The ground-state spin of Fe₆Ni₃ as a triangle of triangles

Sites 1, 3, 4, 6, 7, 9 are Fe³⁺ (s = 5/2); sites 2, 5, 8 are Ni²⁺ (s = 1). H = Σ J Sᵢ·Sⱼ over 12 bonds (model values, cm⁻¹):
J = 30 on 1–9, 3–4, 6–7
J = 20 on 1–2, 1–3, 2–3, 4–5, 4–6, 5–6, 7–8, 7–9, 8–9
Without diagonalizing, which total spin from 0 to 18 has the least energy E(S)? M is the total Sᶻ.

Bounds, including those in the coupled state's steps, are rounded outwards (lower ones down, upper ones up). Differences and the percentage come from the printed bounds.

Lieb–Mattis fails on the loop 1–2–3–1, with its 3 antiferromagnetic bonds. A best collinear state turns 3, 6, 9 down and frustrates 1–2, 4–5, 7–8, for an energy −1237.5 + 2×150 = −937.5 and |M| = 3. Others tie with it at |M| = 1.

S(A) sums the spins on the sites A, and a ⊗ b → c gives the sizes of two spins and of their sum. In a coupled state Sᵢ acts as gᵢS(A) (projection theorem), with g = 1 at first. Joining A to B adds the energy K times the product S(A)·S(B), where K = Σ J gᵢgⱼ over the bonds between them:
  Align S(2,3,9) to 6: g = 1/6 for s = 1 and 5/12 for s = 5/2, inner bonds 20×2.5 = 50.
  Align S(4,5,7) to 6: g = 1/6 for s = 1 and 5/12 for s = 5/2, inner bonds 20×2.5 = 50.
  S₁ with S(2,3,9), 5/2 ⊗ 6 → 7/2: product (15.75 − 8.75 − 42)/2 = −17.5, K = 20×(1/6) + 20×(5/12) + 30×(5/12) = 145/6, energy −5075/12; g scales by (8.75 − 17.5)/15.75 = −5/9 and 14/9.
  S(4,5,7) with S₆, 6 ⊗ 5/2 → 7/2: product (15.75 − 42 − 8.75)/2 = −17.5, K = 20×(5/12) + 20×(1/6) + 30×(5/12) = 145/6, energy −5075/12; g scales by (42 − 17.5)/15.75 = 14/9 and −5/9.
  S(4,5,6,7) with S₈, 7/2 ⊗ 1 → 7/2: product (15.75 − 15.75 − 2)/2 = −1, K = 20×(35/54) = 350/27, energy −350/27; g scales by (15.75 − 1)/15.75 = 59/63 and 4/63.
  S(1,2,3,9) with S(4…8), 7/2 ⊗ 7/2 → 0: product (0 − 15.75 − 15.75)/2 = −15.75, K = 30×(295/486)×(35/54) + 20×(295/486)×(35/54) + 20×(4/63)×(35/54) > 20.4942, energy < −322.78.
So min E ≤ 2×50 − 2×5075/12 − 350/27 − 322.78 < −1081.5, with S = 0. A matrix-product state certifies E(0) ≤ −1150. Any sector with a lower bound above that is out.

Split H − 70M into solvable pieces, whose minima add up to a lower bound. M′ is a piece's own M:
  30 S₁·S₉ − 30M′ is least at 5/2 ⊗ 5/2 → 0: 30×(−8.75) − 30×0 = −262.5; likewise S₃·S₄ and S₆·S₇
  10 S(1,2,3)² − 40M′ is least at spin 1: 10×2 − 40×1 = −20; likewise S(4,5,6)² and S(7,8,9)²
The pieces' fields total 40 + 30 = 70 on 1, 3, 4, 6, 7, 9; 40 on 2, 5, 8. The field missing on single spins costs at most 3×30×1 = 90. Subtract the squares' s(s+1) terms, 585. The sum is −3×262.5 − 3×20 − 90 − 585 = −1522.5, so at M = S, E(S) ≥ −1522.5 + 70S. That reaches −1150 at S ≈ 5.32, and excludes S ≥ 6.

A moment bound minimizes ⟨H⟩ requiring only ⟨O†O⟩ ≥ 0 for spin polynomials O of a given degree (at degree 3, scalars and vectors on connected sites), and that S² acts as S(S+1) in the moments used. Optimality adds two facts about a sector's lowest state: ⟨[H, Sᵢ·Sⱼ×Sₖ]⟩ = 0, and ⟨[O, [H, O]]⟩ ≥ 0 for O = Σ c Sᵢ·Sⱼ. Certified bounds on E(S) (costs are for S = 0), with a dash where one wasn't run:
S | multiplets | degree 1 (8 moments, <0.1 s) ≥ | degree 2 (132, 0.1 s) ≥ | + optimality (132, 0.1 s) ≥ | + degree 3 (442, 0.4 s) ≥ | trial ≤
0 | 2581 | −1372.6 | −1165.4 | −1163.2 | −1154.7 | −1150.0
1 | 7407 | −1365.9 | −1159.4 | −1158.0 | −1150.7 | −1144.6
2 | 11,295 | −1352.6 | −1145.9 | – | – | –
3 | 13,833 | −1332.6 | −1124.7 | – | – | –
4 | 14,859 | −1305.6 | −1085.4 | – | – | –
5 | 14,466 | −1264.9 | −1028.8 | – | – | –
The spins not listed are already excluded.

Degree 1 removes none; degree 2 removes S = 2 to 5; optimality removes none; degree 3 removes none. E(0) is enclosed to 4.7 cm⁻¹ (0.41% of 1150). The bounds don't decide between S = 0 and 1. The trial energy for S = 1 is 5.4 cm⁻¹ above that for 0, and E(1) is enclosed to 6.1.

Uncertified, symmetrized ⟨Sᵢ·Sⱼ⟩ at S = 0 in the last relaxation (trial state in brackets), for one bond of each symmetry class: −0.94 (−0.96) on 1–2, −5.95 (−5.94) on 1–3, −7.61 (−7.54) on 1–9.